Heat-bath dynamics of binary sequences without 1010

Each site of an infinite chain holds 0 or 1. There may be no string 1010. A configuration's weight has a factor 1/2 for each 1. At rate 1 each site is redrawn given all the others. Bound the generator's gap Δ in equilibrium.

All bounds are rounded outwards (lower ones down, upper ones up). The percentage width comes from the printed bounds, as does the percentage after “at least”, which is rounded down.

Minus the generator is H = Σhᵢ, with projectors hᵢ = 1 − (conditional average over site i). In each context, with a dot for that site, the odds of 0:1 are
2:1 in 000·000 000·001 000·011 000·100 000·101 000·110 000·111 001·000 001·001 001·011 001·110 001·111 010·100 010·101 010·110 010·111 and 21 more
Elsewhere its value is forced.
The moves connect all fillings of 3 or more sites, so only constants are invariant.

H² is H plus anticommutators, and only nearby ones can be negative. They obey {hᵢ,hⱼ} ≥ −c(hᵢ + hⱼ), with c the largest canonical correlation below 1 between the two sites, given the rest. The leading cases at each distance, one for each nonzero value:
context | joint weights | c²
000··100 | [[4,2], [0,1]] | 4²/(6·1·4·3) = 2/9
000·0·000 | [[2,1], [1,0]] | 1²/(3·1·3·1) = 1/9
001·1·000 | [[0,2], [2,1]] | 4²/(2·3·2·3) = 4/9
000·01·000 | [[4,2], [0,1]] | 4²/(6·1·4·3) = 2/9
So c ≤ 0.472, 2/3 and 0.472 at distances 1, 2 and 3: H² ≥ (1 − 2Σc)H has coefficient −2.22 and fails.

The transfer matrix on 000, 001, 010, 011, 100, 101, 110, 111 is [[2,1,0,0,0,0,0,0], [0,0,2,1,0,0,0,0], [0,0,0,0,2,1,0,0], [0,0,0,0,0,0,2,1], [2,1,0,0,0,0,0,0], [0,0,0,1,0,0,0,0], [0,0,0,0,2,1,0,0], [0,0,0,0,0,0,2,1]]/2. From x⁴(4x⁴ − 6x³ + 2x² − 3x + 1) = 0 its top eigenvalue is 1.431, with left vector (1, 0.5000, 0.3493, 0.2500, 0.4315, 0.2157, 0.2684, 0.1342) and right (1, 0.8630, 0.8039, 0.8630, 1, 0.3014, 0.8039, 0.8630). Unrounded, these give P(0000) = 0.2535, P(0001) = 0.1094, P(0010) = 0.1019, P(0011) = 0.0547, P(0100) = 0.0885, P(0101) = 0.0133, P(0110) = 0.0509, P(0111) = 0.0273, P(1000) = 0.1094, P(1001) = 0.0472, P(1011) = 0.0236, P(1100) = 0.0680, P(1101) = 0.0103, P(1110) = 0.0273, P(1111) = 0.0147.

Upper bounds. A test function Σₓe^(ikx)uₓ gives Δ ≤ f/S, its Dirichlet form over its variance, per site. Below, [w] is 1 where the string w occurs and 0 elsewhere. For u = [0] at k = π/2, f sums probability × rate × |change|² over one direction of each move that contributes: 0(1→0) 0.1802 × 2/3 × 1; 001(1→0)0 0.03558 × 2/3 × 1; 001(1→0)11 0.006671 × 2/3 × 1; 11(1→0)0 0.02734 × 2/3 × 1; 11(1→0)11 0.005126 × 2/3 × 1. S is the Fourier sum of the covariances at all distances, and both come from unrounded values. The best few distinct bounds from each length of string, with k the best multiple of π/2 or π/3 for each u:
u | mean | covariance at distance 0, 1, … | k | S | f | Δ ≤
[0] | 0.700 | 0.210, 0.0300, −0.0247 | π/2 | 0.2757 | 0.1699 | 0.617
[00] | 0.519 | 0.250, 0.0931, −0.0163 | π/2 | 0.304 | 0.230 | 0.757
[10] | 0.180 | 0.148, −0.0325, −0.0325 | π/2 | 0.2231 | 0.1597 | 0.716
[001] | 0.157 | 0.132, −0.0245, −0.0245 | π/2 | 0.18927 | 0.18874 | 0.998
[100] | 0.157 | 0.132, −0.0245, −0.0245 | π/2 | 0.189 | 0.153 | 0.810
[0010] | 0.102 | 0.0915, −0.0104, −0.0104, 0.00699 | 2π/3 | 0.126 | 0.130 | 1.04
Optimizing u on 4, 5, 6, 7, 9 sites (7, 13, 25, 47, 166 parameters, 0.2 s) gives Δ ≤ 0.566, 0.563, 0.560, 0.560, 0.560 at k = 25π/48.

Lower bounds. Let εₘ be the least nonzero level of m consecutive terms with the worst fixed boundary. Terms more than 3 apart commute, so their products are ≥ 0, and ‖h‖ ≤ 1. Squaring the block and adding its translates, as Knabe did, then gives Δ ≥ (mεₘ − 3²)/(m − 3), which no length below makes positive. A semidefinite program also finds a γ for which H² − γH splits into positive m-term pieces and positive distant products, so Δ ≥ γ.
m | largest matrix | εₘ ≥ | that boundary | unknowns in the program | γ | seconds
4 | 15 | 0.4026 | 001…100 | 878 | 0.495 | 0.8
5 | 28 | 0.4026 | 101…100 | – | not run | 0.02
6 | 53 | 0.4624 | 010…100 | – | not run | 0.04
7 | 100 | 0.4794 | 001…100 | – | not run | 0.1
8 | 188 | 0.4794 | 101…100 | – | not run | 0.8

So 0.495 ≤ Δ ≤ 0.560, a width of 12% of the upper bound. The level ε₈ ≤ 0.4795, with ≈0, 2, 9, 22, 1, 2, 35, 29% of its energy on successive terms (averaged over its degenerate states), lies at least 3.1% below Δ: the ends put it inside the bulk gap.